When does the well r/(1 + r)⁵ first bind in the s wave? Pointwise and averaged bounds

Take H = −∇² − g v(r) (ħ = 1, mass ½) in the continuum in three dimensions, with v(r) = r/(1 + r)⁵. Bound states with ℓ = 0 appear at g = g₁, g₂, …. Write the radial function at zero energy as f/r, and bound g₁ by iterating from f₀ = 1 − 1/(1 + r). Compare the start 1 − 1/(1 + r)³, and the case of v multiplied by 1/(1 + r)².

Bounds are rounded outwards (lower ones down, upper ones up), and Temple's parameter ρ is rounded down. Errors and gaps come from the printed numbers.

Let h = Gf be the bounded solution of −h″ = v f with h(0) = 0. G has a positive kernel and eigenvalues 1/gⱼ, so g₁ lies between the extremes of f/Gf for any positive f (Collatz–Wielandt). Put fₙ₊₁ = Gfₙ and y = 1 + r.

v f₀ = 1/y⁴ − 2/y⁵ + 1/y⁶
f₁ = 1/20 − 1/(6y²) + 1/(6y³) − 1/(20y⁴)
f₀/f₁ has an interior minimum just above 17.8 at r ≈ 2.9, and has its maximum, from the slopes, 1/(1/30) = 30 at r = 0.
v f₁ = 1/(20y⁴) − 1/(20y⁵) − 1/(6y⁶) + 1/(3y⁷) − 13/(60y⁸) + 1/(20y⁹)
f₂ = 3/1120 − 1/(120y²) + 1/(240y³) + 1/(120y⁴) − 1/(90y⁵) + 13/(2520y⁶) − 1/(1120y⁷)
f₁/f₂ has an interior minimum just above 18.64 at r ≈ 6.9, and has its maximum, from the slopes, (1/30)/(17/10080) = 336/17 ≈ 19.765 at r = 0.
v f₂ = 3/(1120y⁴) − 3/(1120y⁵) − 1/(120y⁶) + 1/(80y⁷) + 1/(240y⁸) − 7/(360y⁹) + 41/(2520y¹⁰) − 61/(10080y¹¹) + 1/(1120y¹²)
f₃ = 1/7040 − 1/(2240y²) + 1/(4480y³) + 1/(2400y⁴) − 1/(2400y⁵) − 1/(10080y⁶) + 1/(2880y⁷) − 41/(181440y⁸) + 61/(907200y⁹) − 1/(123200y¹⁰)
f₂/f₃ has its minimum (3/1120)/(1/7040) = 132/7 ≈ 18.857 at r = ∞, and has its maximum, from the slopes, (17/10080)/(1763/19958400) = 33660/1763 ≈ 19.092 at r = 0. Then f₄ is found in the same way, but not written out.

G is symmetric, so aᵢ₊ⱼ = ∫₀^∞ v fᵢ fⱼ dr depends only on i + j, and each aₖ/aₖ₊₁ is a Rayleigh quotient above g₁.
a₀ = 1/3 − 3/4 + 3/5 − 1/6 = 1/60 ≈ 0.01666667
a₁ = 1/60 − 1/40 − 7/300 + 1/12 − 11/140 + 1/30 − 1/180 = 11/12600 ≈ 0.0008730159, a₀/a₁ = 210/11 ≈ 19.09091
a₂ = 17/369600 ≈ 0.00004599567, a₁/a₂ = 968/51 ≈ 18.98039
a₃ = 6527/2690688000 ≈ 2.425774×10⁻⁶, a₂/a₃ = 123760/6527 ≈ 18.96124
a₄ ≈ 1.2795947×10⁻⁷, a₃/a₄ = 1331508/70237 ≈ 18.95736

Temple's inequality needs a number ρ ≤ g₂. Here Tr G = ∫ r v dr = 1/12 ≈ 0.083333, so g₁ ≤ a₁/a₂ ≤ 18.99 gives g₂ ≥ 1/(1/12 − 1/18.99) ≥ 32.6. With ρ = 32.6, g₁ ≥ (ρaₖ₊₁ − aₖ)/(ρaₖ₊₂ − aₖ₊₁) if the numerator is positive, and k = 0 gives about 0.0117937/0.000626443. The row for fₙ gives the extremes of fₙ₋₁/fₙ, and then Temple's lower and Rayleigh's upper bound from the unrounded moments up to a₂ₙ, each pair with its relative gap.

iterate | least ratio | greatest | gap/g₁ | Temple | Rayleigh | gap/g₁
f₁ | 17.8 | 30.0 | 64% | 18.82 | 18.981 | 0.85%
f₂ | 18.64 | 19.77 | 6.0% | 18.9519 | 18.9574 | 0.029%
f₃ | 18.857 | 19.10 | 1.3% | 18.95605 | 18.956323 | 0.0014%
f₄ | 18.930 | 18.985 | 0.29% | 18.956254 | 18.9562687 | 0.000078%

A validated node count gives 18.95626559 < g₁ < 18.95626560, and g₂ ≈ 81.89. Measured from the middle of that interval, the last step divided the least ratio's error by 3.8 and Rayleigh's by 18. Knowing g₂ ≥ 81.8 would raise Temple's bound at f₂ to 18.956188, and cut its error from 0.023% to 0.00041%.

Starting instead from f₀ = 1 − 1/(1 + r)³:
v f₀ = 1/y⁴ − 1/y⁵ − 1/y⁷ + 1/y⁸
f₁ = 31/420 − 1/(6y²) + 1/(12y³) + 1/(30y⁵) − 1/(42y⁶)
f₀/f₁ has its minimum 1/(31/420) = 420/31 ≈ 13.548 at r = ∞, and has its maximum, from the slopes, 3/(5/84) = 252/5 = 50.4 at r = 0. Indeed f₀ − (420/31)f₁ = 2z²(1 − z)(35 + 2z + 2z² − 5z³)/31 ≥ 0, with z = 1/y.
v f₁ = 31/(420y⁴) − 31/(420y⁵) − 1/(6y⁶) + 1/(4y⁷) − 1/(12y⁸) + 1/(30y⁹) − 2/(35y¹⁰) + 1/(42y¹¹)
f₂ = 4/945 − 31/(2520y²) + 31/(5040y³) + 1/(120y⁴) − 1/(120y⁵) + 1/(504y⁶) − 1/(1680y⁷) + 1/(1260y⁸) − 1/(3780y⁹)
f₁/f₂ has its minimum (31/420)/(4/945) = 279/16 = 17.4375 at r = ∞, and has its maximum, from the slopes, (5/84)/(1/360) = 150/7 ≈ 21.429 at r = 0.
a₀ = 1/3 − 1/4 − 1/3 + 2/7 + 1/9 − 1/10 = 59/1260 ≈ 0.04682540
a₁ = 11651/5045040 ≈ 0.002309397, a₀/a₁ = 236236/11651 ≈ 20.27603
a₂ = 10909/90810720 ≈ 0.0001201290, a₁/a₂ = 209718/10909 ≈ 19.22431
So a₁/a₂ gives g₁ ≤ 19.23, an error of 1.4% instead of 0.13%, and f₁/f₂ lies between 17.4 and 21.5, a gap of 22% instead of 6.0%.

For v multiplied by 1/(1 + r)², from f₀ = 1 − 1/(1 + r):
v f₀ = 1/y⁶ − 2/y⁷ + 1/y⁸
f₁ = 1/140 − 1/(20y⁴) + 1/(15y⁵) − 1/(42y⁶)
f₀/f₁ has an interior minimum just above 84.1 at r ≈ 0.56, and has its maximum 1/(1/140) = 140 at r = ∞.
v f₁ = 1/(140y⁶) − 1/(140y⁷) − 1/(20y¹⁰) + 7/(60y¹¹) − 19/(210y¹²) + 1/(42y¹³)
f₂ = 131/1663200 − 1/(2800y⁴) + 1/(4200y⁵) + 1/(1440y⁸) − 7/(5400y⁹) + 19/(23100y¹⁰) − 1/(5544y¹¹)
f₁/f₂ has an interior minimum just above 87.6 at r ≈ 0.40, and has its maximum (1/140)/(131/1663200) = 11880/131 ≈ 90.687 at r = ∞.
a₀ = 1/5 − 1/2 + 3/7 − 1/8 = 1/280 ≈ 0.003571429
a₁ = 1/700 − 1/420 + 1/980 − 1/180 + 1/60 − 29/1540 + 1/105 − 1/546 = 127/3153150 ≈ 0.00004027718, a₀/a₁ = 45045/508 ≈ 88.67126
a₂ = 35201/77189112000 ≈ 4.560358×10⁻⁷, a₁/a₂ = 3108960/35201 ≈ 88.32022
a₃ ≈ 5.1658429×10⁻⁹, a₂/a₃ ≈ 88.27907
a₄ ≈ 5.8521247×10⁻¹¹, a₃/a₄ ≈ 88.27295
Tr G = 1/60 ≈ 0.016667 and g₁ ≤ a₁/a₂ ≤ 88.33 allow ρ = 187. Temple's quotient at f₂ is about (5.099768×10⁻⁷)/(5.777630×10⁻⁹), so the moments give 88.2674 ≤ g₁ ≤ 88.2730, while f₁/f₂ lies between 87.60 and 90.7. These gaps are 0.0063% and 3.5% of the node count's g₁ ≈ 88.27.